Completing the square for LiH₅⁷⁺ as a centred square pyramid

Nucleus 1 (charge 1) is at (0,0,0); nuclei 2–5 (charge 1) are at height z = 0, 1 from the z axis, at azimuths 0°, 90°, 180° and 270°; nucleus 6 (charge 3) is at (0,0,0.8). They are held fixed. An electron in ℝ³, at distances r₁, …, r₆ from them, has H = −½Δ − 1/r₁ − … − 1/r₅ − 3/r₆ in atomic units. We bound its ground energy E from below by an inequality that holds point by point.

Bounds are rounded outwards (lower ones down, upper ones up), and the proved floor on W also leaves a small margin. Gaps, and the percentages of them closed, come from the printed numbers.

For any real vector field F, ‖∇ψ + Fψ‖² ≥ 0 shows that E is at least the infimum of W = V + ½div F − ½|F|², V being H's potential. With unit vectors uᵢ pointing away from the nuclei, div uᵢ = 2/rᵢ. So F = u₁ + u₂ + u₃ + u₄ + u₅ + 3u₆ cancels V exactly, but reaches |F| = 8 far away and proves only E ≥ −32.

The point group C₄v makes the sites within {2–5} equivalent. The distances are
site | to 1 | to 2 | to 3 | to 4 | to 5 | to 6
1 | 0 | 1 | 1 | 1 | 1 | 0.8
2 | 1 | 0 | 1.41 | 2 | 1.41 | 1.28
6 | 0.8 | 1.28 | 1.28 | 1.28 | 1.28 | 0

Keep those cusps but let F = Σ fᵢuᵢ weaken with tᵢ = rᵢ/(rᵢ + 1). Then V + ½div F = Σ [(fᵢ − Zᵢ)/rᵢ + ½uᵢ·∇fᵢ], Zᵢ being the charges. Tuning the coefficients, and then searching among round ones nearby, gives
f₁ = 1 − 1.9t₁ − 0.5t₁² + 1.5t₁(t₂+t₃+t₄+t₅) + 8.2t₁t₆,
f₂ = 1 − 2.3t₂ − 4.8t₂² + 2.1t₂t₁ + 1.6t₂(t₃+t₅) − 0.8t₂t₄ − 1.6t₂t₆,
f₆ = 3 − 3.1t₆ − 4.2t₆² + 4.9t₆t₁ + 0.8t₆(t₂+t₃+t₄+t₅),
and the others by symmetry. Far away every t is 1, so Σ fᵢ = 12.8 + 4×(−3.2) + 3.8 = 3.8 and W = −7.22. At some nearer points, in floating point, with W from the two rounded columns before it:
point | all tᵢ | all fᵢ | V + ½div F | ½F² | W
centroid | 0.12 0.50 0.50 0.50 0.50 0.40 | 1.51 −0.96 −0.96 −0.96 −0.96 1.96 | −8.174 | 0.459 | −8.633
midway 1–6 | 0.29 0.52 0.52 0.52 0.52 0.29 | 1.97 −0.76 −0.76 −0.76 −0.76 2.65 | −7.468 | 1.630 | −9.098
midway 1–2 | 0.33 0.33 0.53 0.60 0.53 0.49 | 2.63 0.08 −1.03 −1.30 −1.03 2.07 | −6.301 | 2.569 | −8.870
midway 2–6 | 0.39 0.39 0.54 0.61 0.54 0.39 | 2.65 −0.06 −0.93 −1.19 −0.93 2.55 | −5.997 | 2.791 | −8.788
midway 2–3 | 0.41 0.41 0.41 0.61 0.61 0.52 | 3.16 −0.28 −0.28 −1.38 −1.38 2.18 | −5.621 | 3.596 | −9.217
At a nucleus W stays finite, but can depend on the direction of approach: −8.72 ± 0.41 at 1, −7.16 ± 1.44 at 2 and −8.29 ± 0.03 at 6. The lowest value that a search finds is −9.279, at the distances 0.92, 1.2, 1.5, 1.5, 1.2, 0.37 from the nuclei. Points prove nothing between them, so interval arithmetic covers space, up to symmetry, with about 100000 boxes, and proves W ≥ −9.29 in all of them and beyond. Hence E ≥ −9.29.

W is concave in the coefficients, so tuning them is a convex problem. The proved floors below come from unrounded coefficients, tuned with a penalty on their size and a margin far away to spare boxes; the last column is the optimum without those, on sample points and uncertified. If ten million boxes give no proof, the penalty is raised, and the table counts only the last try. Gaps are measured from the top of −9.063 ≤ E ≤ −9.039, which 16 Sturmian shells give in 2.0 s.
terms in fᵢ | coefficients | E ≥ | gap/(−E) | boxes | time | optimum
tᵢ | 3 | −12.4 | 37% | 3000 | 0.8 s | −12.3
up to tᵢ² | 6 | −11.2 | 24% | 10000 | 0.6 s | −11.0
up to tᵢ⁴ | 12 | −9.7 | 7.3% | 2000000 | 4.5 s | −9.67
up to tᵢ², tᵢtⱼ | 14 | −9.2 | 1.8% | 500000 | 5.2 s | −9.18
up to tᵢ³, tᵢtⱼ | 17 | −9.17 | 1.4% | 900000 | 7.9 s | −9.16
up to tᵢ⁴, tᵢtⱼ, tᵢ²tⱼ, tᵢtⱼ² | 36 | −9.077 | 0.42% | 3000000 | 27 s | −9.061

From the optimum −11.0, two more powers of tᵢ close 68% of the gap, and the products tᵢtⱼ instead close 93%. Leaving out one product and its symmetric partners lowers the optimum −9.18 to −9.36 for t₁t₆ (0.8 apart), −9.25 for t₁t₂ (1 apart) and −9.23 for t₂t₆ (1.28 apart), but widens the fourth row's optimal gap by under a fifth for t₂t₃ (1.41 apart) or t₂t₄ (2 apart).